Lowest level of a nonomino with free, repulsive and attractive walls

· · · A ·
B C D E F
G H · · ·
· I · · ·

In the union of these 9 unit squares, a particle has the energy ∫|∇ψ|² + ∮αψ², so that ∂ψ/∂n + αψ = 0 on the boundary. Here α = −0.5 along the bottom of G and the top of BCD; α = 5 along the bottom of DEF and the right of A; and α = 0 (free, or Neumann) on every other wall. Bound the lowest eigenvalue λ, in the continuum, and decide its sign. Which shared edges matter most to the lower bound?

Bounds are rounded outwards (lower ones down, upper ones up). Gaps and losses come from the printed numbers.

A constant ψ gives λ ≤ (5×4 − 0.5×4)/9 = 2. Along a straight run of squares, the energy per unit probability is at least the lowest level of an interval with the same length and end coefficients.

direction | runs | length | α at the ends | level ≥
along x | A | 1 | 0, 5 | 1.726
along x | BCDEF | 5 | 0, 0 | 0
along x | GH | 2 | 0, 0 | 0
along x | I | 1 | 0, 0 | 0
along y | AE | 2 | 0, 5 | 0.510
along y | BG | 2 | −0.5, −0.5 | −0.596
along y | CHI | 3 | −0.5, 0 | −0.293
along y | D | 1 | −0.5, 5 | 0.774
along y | F | 1 | 0, 5 | 1.726

No square's two runs are cheaper than B's, so slicing gives λ ≥ −0.596.

From above, try a piecewise bilinear ψ with these corner values:

 ·  ·  ·  1  0  ·
20 17 10  2  0  0
14 12  5  0  0  0
18 12 10  ·  ·  ·
 · 10 10  ·  ·  ·

Summed over A to I, ∫|∇ψ|² = (16 + 220 + 444 + 336 + 16 + 0 + 136 + 184 + 16)/6 = 228 and ∫ψ² = (28 + 9040 + 4578 + 816 + 16 + 0 + 7120 + 3508 + 3976)/36 = 4847/6. The integral of ψ² is 2396/3 where α = −0.5 and 25/3 where α = 5. So λ ≤ −778/4847 ≤ −0.1605.

Hersch's method gives each shared edge its own number p, and adds p∫ψ² over that edge to the energy on one side and −p∫ψ² on the other, which changes nothing in total. Each square then separates into intervals with these Robin coefficients at their ends (α at walls), and λ is at least the lowest square's level. The table gives each interval's two coefficients and its ground state, with rounded constants and coordinates measured within the square, and adds up the exact levels, each rounded down.

square | x ends: ground state | y ends: ground state | level ≥
A | (0, 5): cos(1.31x) | (−1.25, 0): cosh(1.41(1−y)) | 1.726 − 1.985 = −0.259
B | (0, 0.28): cos(0.506x) | (0.1, −0.5): cosh(0.719y + 0.14) | 0.255 − 0.517 = −0.262
C | (−0.28, 1.1): sin(0.632(1−x) + 0.52) | (−0.08, −0.5): cosh(0.814y − 0.099) | 0.399 − 0.663 = −0.264
D | (−1.1, 1.87): sinh(1.02(1−x) + 0.61) | (5, −0.5): sin(0.880y + 0.17) | −1.038 + 0.774 = −0.264
E | (−1.87, 1.25): cosh(1.89(1−x) + 0.80) | (5, 1.25): sin(1.82y + 0.35) | −3.563 + 3.321 = −0.242
F | (−1.25, 0): cosh(1.41(1−x)) | (5, 0): cos(1.31(1−y)) | −1.985 + 1.726 = −0.259
G | (0, 0.48): cos(0.642x) | (−0.5, −0.1): cosh(0.825(1−y) − 0.12) | 0.412 − 0.681 = −0.269
H | (−0.48, 0): cosh(0.753(1−x)) | (0.24, 0.08): cos(0.553y − 0.41) | −0.568 + 0.305 = −0.263
I | (0, 0): 1 | (0, −0.24): cosh(0.510y) | −0.261

Hence λ ≥ −0.269, set by G. Subdividing tightens this. Each row below uses the optimal p on its grid for the lower bound, and Rayleigh–Ritz with piecewise biquadratic functions for the upper one. The best trial state's kinetic energy is 0.273. Graded parts grow as 1:3:5:… from both ends.

parts per side | numbers p | functions | lower | upper | gap/kinetic energy | time
1 | 9 | 55 | −0.264 | −0.221 | 16% | 6 ms
2 equal | 54 | 181 | −0.251 | −0.228 | 8.4% | 10 ms
4 graded | 252 | 649 | −0.2389 | −0.2330 | 2.2% | 20 ms
8 graded | 1080 | 2449 | −0.2354 | −0.2337 | 0.62% | 80 ms
16 graded | 4464 | 9505 | −0.23432 | −0.23391 | 0.15% | 0.4 s

The attraction pulls λ below zero, which the bilinear trial state is the first to prove.

The undivided squares give −0.2633 with optimal p. Here one edge at a time is held at p = 0, a plain Neumann cut, and the others are re-optimized.

edge | size of its best p | λ ≥ | loss
C–D | 1.10 | −0.4245 | 0.1612
G–H | 0.48 | −0.3723 | 0.1090
B–C | 0.28 | −0.3225 | 0.0592
H–I | 0.24 | −0.3017 | 0.0384
D–E | 1.88 | −0.2900 | 0.0267
B–G | 0.10 | −0.2699 | 0.0066
A–E | 1.25 | −0.2662 | 0.0029
C–H | 0.08 | −0.2650 | 0.0017
E–F | 1.25 | −0.2637 | 0.0004

The largest p, 1.88 at D–E, isn't the most needed: its two squares hold 2.8% of the best trial state, and those of C–D hold 19%.